Six quantum particles joined as a network of 6 bonds: bounds from springs

Six distinguishable particles of mass 1, except that numbers 2 and 3 have mass 4, move in the three-dimensional continuum at zero total momentum. They are bonded along 14, 15, 25, 35, 45, 46, and H = Σpᵢ²/2mᵢ + Σ_bonds v(r), with ħ = 1. Bound the ground-state energy E for v = √r and v = r.

Bounds are rounded outwards (lower ones down, upper ones up), and the constants in their formulas in the safe direction. Percentages come from the printed numbers.

If the kinetic energy is at least Σap², with each p conjugate to its bond, then E is at least the sum of the lowest levels e(a) of ap² + v. The naive split divides each particle's 1/2m equally among its bonds. Any springs kr²/2 on the bonds give a split that wastes nothing: if their ground state has ⟨r²⟩ = (3/2)D on a bond, then a = kD²/2 and p = Σₗ⟨rₗ·r⟩pₗ/⟨r²⟩ (optimized Hall–Post). In the tables D, a and e are rounded down in turn, and sums count each bond of a row. For k = 1 the normal modes' z = ω² solve (4z − 1)(4z⁴ − 41z³ + 132z² − 139z + 36) = 0, and are 0.250, 0.381, 1.31, 3.75, 4.81, so Σω = ΣD ≈ 6.391.
bonds | naive a | D | a
14 | 1/4 + 1/6 = 5/12 | 1.121311 | 0.628669
15 | 1/4 + 1/8 = 3/8 | 1.082732 | 0.586154
25, 35 | 1/8 + 1/8 = 1/4 | 0.912125 | 0.415986
45 | 1/6 + 1/8 = 7/24 | 1.038666 | 0.539413
46 | 1/6 + 1/2 = 2/3 | 1.324109 | 0.876632

For v = √r, scaling gives e(a) ≥ 1.83339 a^(1/5). The best springs obey k ∝ 1/D^(3/4), solved by iteration (0.05 s) and rounded.
bond | naive e | e at k = 1 | tuned k | D | a | e
14 | 1.5389 | 1.67085 | 0.79 | 1.25189 | 0.61905 | 1.66571
15 | 1.5068 | 1.64762 | 0.83 | 1.18282 | 0.58061 | 1.64449
25 (×2) | 1.3894 | 1.53840 | 1 | 0.91985 | 0.42306 | 1.54360
45 | 1.4329 | 1.62046 | 0.86 | 1.12938 | 0.54846 | 1.62586
46 | 1.6905 | 1.78574 | 0.65 | 1.62742 | 0.86076 | 1.77922
Summing over bonds gives E ≥ 8.9479 (naive), 9.80147 (k = 1) and 9.80248 (tuned k). Parabolas α + 0.224 kr²/2 that touch v lie above it, so envelope theory gives Σα + (3/2)Σω ≤ 6.2259 + 8.7594 × √0.224, and E ≤ 10.3717. A Gaussian with variances sD has ⟨H⟩ ≤ 2.1899/s + 7.6706 s^(1/4), so E ≤ 9.8463 at s = 1.11. Write it as exp(−ρ²/4s). Any function of this hyperradius ρ sees at most −0.58398∇² + 3.9473 √ρ in 15 dimensions, the operator that reproduces those terms, so E ≤ 9.8356. A sum of 50 Gaussians reaches 9.8151 (14 s).
Thus 9.80248 ≤ E ≤ 9.8151. Relative to the best upper bound, the three splits fall short by 8.8%, 0.14% and 0.13%, and the envelope misses by 5.7%. Tuning the springs closes 7% of the gap left at k = 1.

For v = r, scaling gives e(a) ≥ 2.3381 a^(1/3). The best springs obey k ∝ 1/√D, solved by iteration (0.05 s) and rounded.
bond | naive e | e at k = 1 | tuned k | D | a | e
14 | 1.746 | 2.00295 | 0.88 | 1.191100 | 0.624236 | 1.99823
15 | 1.686 | 1.95674 | 0.9 | 1.137548 | 0.582306 | 1.95245
25 (×2) | 1.472 | 1.74537 | 1 | 0.916485 | 0.419972 | 1.75093
45 | 1.550 | 1.90328 | 0.92 | 1.087866 | 0.544388 | 1.90911
46 | 2.042 | 2.23770 | 0.79 | 1.482463 | 0.868090 | 2.23040
Summing over bonds gives E ≥ 9.968 (naive), 11.59141 (k = 1) and 11.59205 (tuned k). Parabolas α + 0.806 kr²/2 that touch v lie above it, so envelope theory gives Σα + (3/2)Σω ≤ 4.095 + 9.116 × √0.806, and E ≤ 12.280. A Gaussian with variances sD has ⟨H⟩ ≤ 2.27885/s + 10.1063 √s, so E ≤ 11.6253 at s = 0.588. Functions of its hyperradius see at most −0.607694∇² + 2.65326 ρ in 15 dimensions, so E ≤ 11.6167. A sum of 50 Gaussians reaches 11.6014 (2.9 s).
Thus 11.59205 ≤ E ≤ 11.6014. Relative to the best upper bound, the three splits fall short by 14%, 0.086% and 0.081%, and the envelope misses by 5.8%. Tuning the springs closes 6% of the gap left at k = 1.